Two electrons in a triple well, in one dimension

Two electrons (ħ = m = 1) move in the continuum on the whole line, in the potential v(x) = −2 exp(−(x + 2)²/0.5625) − 2 exp(−x²/0.5625) − 2 exp(−(x − 2)²/0.5625). They have the softened Coulomb repulsion w(r) = 2/√(r² + 0.25). E is the lowest singlet, and E′ the lowest triplet.

Bounds, including those on v and orbital energies, are rounded outwards (lower ones down, upper ones up). Gaps come from the printed numbers.

Cutting the line at ±8 with Neumann conditions can only lower E, and v ≥ −0.001 outside. With one or two electrons out there, their repulsion dropped and the rest bounded as below, the energy is at least −1.287 − 0.001 = −1.288 or −2 × 0.001 = −0.002. So a lower bound for |x| < 8 holds on the whole line, up to −1.288.

Inside the cuts, orbitals 1 to 7 have energies of at least −1.287, −1.040, −0.687, 0.025, 0.040, 0.205, 0.332. Dropping w gives E ≥ −2 × 1.287 = −2.574.

A preliminary trial state gives E ≤ −1.65. Bazley's inequality w ≥ P[P(w + c)⁻¹P]⁻¹P − c holds for any projection P and shift c > 0. If P keeps the orbital products with energy under the cutoff −1.65 + c, all others stay at or above −1.65, and a finite matrix gives the bound. For the orbitals (1,1) alone, ⟨w⟩ ≈ 1.745 would become 1/0.5513 − 0.5 ≈ 1.314 at c = 0.5. The cutoff −1.15 keeps eight singlets and gives −1.660. The best trial state's main configurations in the first eight orbitals have these uncertified weights.
orbitals | energy | in that matrix's lowest state | in the best trial state (hard-wall orbitals)
(1,1) | −2 × 1.287 = −2.574 | 0.4223 | 0.4220
(2,2) | −2 × 1.040 = −2.080 | 0.3758 | 0.3765
(1,3) | −1.287 − 0.687 = −1.974 | 0.1989 | 0.1968
(3,3) | −2 × 0.687 = −1.374 | 0.0028 | 0.0029
(1,7) | −1.287 + 0.332 = −0.955 | left out | 0.0005
(1,5) | −1.287 + 0.040 = −1.247 | 0.0002 | 0.0005
(2,4) | −1.040 + 0.025 = −1.015 | left out | 0.0003
all others | – | under 0.0005 | 0.0005

Rayleigh–Ritz with walls at ±8 gives upper bounds, and gaps are relative to w's effect, 0.916.
c | cutoff | Neumann states | lower | upper | gap | time
0.5 | −1.15 | 8 | −1.6591 | −1.6548 | 0.47% | 20 ms
1.5 | −0.15 | 22 | −1.65790 | −1.65743 | 0.051% | 20 ms
3 | 1.35 | 57 | −1.657761 | −1.657677 | 0.0092% | 30 ms
10 | 8.35 | 209 | −1.6577412 | −1.6577341 | 0.00078% | 60 ms
So −1.6577412 ≤ E ≤ −1.6577341. Removing one electron leaves one electron in [−1.28668, −1.28667], costing 0.3710541 to 0.3710712.

The same method encloses the other state.
state | bound without w (inside the cuts) | main orbitals and weight | lower | upper | minus E
lowest triplet | −2.327 | (1,2), 87% | −1.652579 | −1.652564 | [0.0051551, 0.0051772]

Other repulsions give:
w | E | E′ − E
0.2/√(r² + 0.25) | [−2.41295, −2.41294] | [0.16506, 0.16508]
0.5/√(r² + 0.25) | [−2.22227, −2.22225] | [0.08603, 0.08606]
1/√(r² + 0.25) | [−1.99353, −1.99352] | [0.03005, 0.03007]
3/√(r² + 0.25) | [−1.37076, −1.37074] | [0.00119, 0.00124]